Weighted clusters for the spin-1/2 Heisenberg model in a field on a six-coordinated tetragonal net, J = (1, 1, 1), h = 3

Spins 1/2 sit on an infinite six-coordinated tetragonal net. Its 3D cell has four sites (A1 to A4), and A4(0,0,2) is A4 shifted by (0,0,2) cells. Each cell's twelve bonds form three symmetry classes:
class 1, J₁ = 1: A1–A2, A1–A4(0,0,2), A2–A3(0,0,−2), A3–A4(0,0,−1) (making chains)
class 2, J₂ = 1: A1–A3(1,0,0), A1–A3(1,0,1), A2–A4(0,1,0), A2–A4(0,1,−1) (making chains)
class 3, J₃ = 1: A1–A2(0,0,2), A1–A4, A2–A3, A3–A4(0,0,1) (making chains)
H = Σ J Sᵢ·Sⱼ − h Σ Sᶻᵢ counts each bond once, with h = 3 and ħ = 1. Bound the ground-state energy per site, e.

Bounds are rounded outwards (lower ones down, upper ones up), and a tiny safety margin can shift even round values. Unless stated otherwise, gaps and percentages come from the printed numbers.

Let c₁, c₂, c₃ be the means of ⟨S·S⟩ over each class and m that of ⟨Sᶻ⟩ over the sites. Then e = c₁ + c₂ + c₃ − 3m. Let each bond take the field 0.5 |J| from each end. One bond splits by its total Sᶻ, with levels −0.75, 0.25, −0.25, 0.75. Term by term, e ≥ −3 × 0.75 = −2.2500.

Any state bounds e from above. These repeat a unit along the given cell vectors, perhaps with commuting or disjoint gates on top, so that interval arithmetic can evaluate them on the infinite lattice.
optimized unit | repeated by | e ≤
eight unentangled spins | (1,1,0) (1,−1,0) (0,0,1) | −1.125 + 10⁻⁶
eight spins with 24 commuting gates exp(−iθSᶻSᶻ), one a bond, in local axes | (1,1,0) (1,−1,0) (0,0,1) | −1.2002
one 16-site and one 8-site cluster | (1,1,0) (1,−1,0) (0,0,3) | −1.1623
one 16-site and one 8-site cluster joined by four 4-site, two 3-site and one 2-site gate | (1,1,0) (1,−1,0) (0,0,3) | −1.1846

For Anderson's cluster bound, spread one cell's total couplings, 4 for c₁, 4 for c₂, 4 for c₃ and −12 for m, over the matching terms in a cluster, to make an operator W. Averaged over its symmetry copies, ⟨W⟩ = 4e in the ground state, so e ≥ λ/4 for its lowest eigenvalue λ. The weights can be tuned, and other terms added with weights that cancel over equivalent places, since neither changes that average. These are five of 38 clusters tried with tuned weights, each the best trade-off of bound and simplicity in its size range, except IV, picked as a weaker contrast:
I, a class-1 bond with six of its ten neighbours: A1, A2, A3, A4, A1(0,0,−2), A2(0,0,2), A3(1,0,0), A4(0,1,0)
II, a class-1 bond with eight of its ten neighbours: A1, A2, A3, A4, A1(0,0,−2), A2(0,0,2), A3(1,0,0), A4(0,1,0), A3(1,0,1), A4(0,1,−1)
III, a class-1 bond with its ten neighbours: A1, A2, A3, A4, A1(0,0,−2), A2(0,0,2), A3(1,0,0), A4(0,1,0), A3(0,0,−2), A4(0,0,2), A3(1,0,1), A4(0,1,−1)
IV, a hexagon with six of its 22 neighbours: A1, A2, A3, A1(−1,0,0), A3(0,0,1), A4(0,0,2), A4, A2(0,0,2), A2(0,0,1), A4(0,0,1), A4(0,1,0), A2(0,−1,2)
V, a class-1 bond with its ten neighbours and two further sites: A1, A2, A3, A4, A1(0,0,−2), A2(0,0,2), A3(1,0,0), A4(0,1,0), A3(0,0,−2), A4(0,0,2), A3(1,0,1), A4(0,1,−1), A3(0,0,1), A4(0,0,−1)

The table has certified lower bounds on e, with the number of free weights in brackets. The gap is from a row's best bound to the best trial state's energy, relative to that energy's magnitude, 1.2002.
cluster | sites | bonds by class | equal weights | tuned weights | added pair terms | added three-site terms | gap | seconds
I | 8 | 3+2+4 | −1.5554 | −1.3850 (5) | −1.3780 (9) | −1.3768 (18) | 15% | 0.8
II | 10 | 3+4+4 | −1.6172 | −1.3270 (7) | −1.3215 (17) | −1.3210 (43) | 10% | 4
III | 12 | 5+4+4 | −1.7563 | −1.2871 (9) | −1.2739 (29) | −1.2714 (112) | 5.9% | 27
IV | 12 | 4+6+6 | −1.5028 | −1.3625 (11) | −1.3405 (45) | not run | 12% | 4
V | 14 | 7+4+6 | −1.5937 | −1.2851 (12) | −1.2654 (52) | not run | 5.4% | 44
On V, tuned weights close 78% of the gap from −1.5937 and added pair terms 5.0%. The 10 sites of II beat the 12 of IV by 0.0195.

Number the sites of III from 1 to 12. Each row's terms share its weight evenly.
for | terms | equal weight | mean in a ground state of that W | tuned weight
c₁ | 1–2 | 0.8 | −0.028 | 2.19
c₁ | 1–10, 2–9 | 1.6 | −0.271 | 1.59
c₁ | 3–6, 4–5 | 1.6 | 0.145 | 0.22
c₂ | 1–7, 2–8 | 2 | −0.318 | 2
c₂ | 1–11, 2–12 | 2 | −0.318 | 2
c₃ | 1–4, 2–3 | 2 | −0.383 | 2
c₃ | 1–6, 2–5 | 2 | −0.383 | 2
m | 1, 2 | −2 | −0.260 | −7.58
m | 3, 4 | −2 | 0.430 | −1
m | 5, 6 | −2 | 0.430 | −1
m | 7, 8 | −2 | 0.462 | −0.88
m | 9, 10 | −2 | 0.477 | −0.66
m | 11, 12 | −2 | 0.462 | −0.88
Equal weights let m be −0.260 on site 1 but 0.477 on the equivalent site 9. Tuning gives these two terms the weights −3.8 and −0.33, and both means become 0.203 in a mixture of the tuned W's lowest states. For total Sᶻ = 1, 2, 3, 4, 5, W's lowest levels are −5.0717, −5.1481, −5.1483, −5.0267, −4.5741, and no other sector goes below the least of them. With these rounded weights, interval Cholesky factorization proves W ≥ −5.1483, so e ≥ −1.2871.

That optimum still tells apart operators that the lattice makes equivalent. Added terms equalize the sets (a), (b) and (c) in turn, each the best of up to four tried, using three of the 20 further free weights.
set | added terms | mean just before its turn | weight
(a) | SˣSˣ + SʸSʸ on 1–12, 2–11 | 0.180 | −0.38
(a) | SˣSˣ + SʸSʸ on 7–10, 8–9 | 0.227 | 0.38
(b) | SˣSˣ + SʸSʸ on 1–8, 2–7 | 0.182 | −0.38
(b) | SˣSˣ + SʸSʸ on 9–12, 10–11 | 0.220 | 0.38
(c) | SˣSˣ + SʸSʸ on 1–3, 2–4 | 0.185 | −0.36
(c) | SˣSˣ + SʸSʸ on 5–9, 6–10 | 0.217 | 0.36
The 13 earlier weights are now 1.95, 1.91, 0.14, 2, 2, 2, 2, −7.73, −1.01, −0.88, −0.87, −0.64, −0.87. With this rounding, W ≥ −5.1193, so e ≥ −1.2799, a gain of 0.0072. With unrounded weights, the three steps bring 50.4%, 30.1% and 19.5% of the gain. The table's −1.2739 comes from a separate certificate, with all 29 free weights tuned to seven decimals.

The best lower bound is the table's entry for V with added pair terms, whose certificate isn't printed. So −1.2654 ≤ e ≤ −1.2002, which is 0.0752 to 0.1404 below the unentangled state's −1.125. Diagonalizing 16 sites with periods (1,0,0) (0,1,0) (0,0,4) gives an uncertified −0.9476, which the upper bound rules out for the infinite lattice.
uncertified mean | optimum of cluster V | best trial state | difference × coefficient in e
c₁ | −0.2029 | −0.1835 | 0.0194
c₂ | −0.2221 | −0.1835 | 0.0386
c₃ | −0.2162 | −0.1835 | 0.0327
m | 0.2081 | 0.2166 | −0.0255
The last column adds up to 0.0652, which is cluster V's gap.

Retuning cluster III, without added terms, at other values of h gives these bounds, beside its uncertified means:
h | e ≥ | c₁ | c₂ | c₃ | m
0 | −1.0001 | −0.33 | −0.33 | −0.33 | 0.00
1 | −1.0255 | −0.32 | −0.32 | −0.32 | 0.06
2 | −1.1200 | −0.28 | −0.29 | −0.29 | 0.13
4 | −1.5288 | −0.13 | −0.15 | −0.15 | 0.27
5 | −1.8477 | −0.04 | −0.06 | −0.06 | 0.34
7 | −2.7501 | 0.25 | 0.25 | 0.25 | 0.50
Used as a trial state at another h, the original ground state has energy e + (−m)(h − 3), which can't be below that row's bound. Since e ≤ −1.2002, h = 5 gives m ≤ (−1.8477 + 1.2002)/(−2) ≤ 0.324 and h = 1 gives m ≥ (−1.0255 + 1.2002)/2 ≥ 0.087.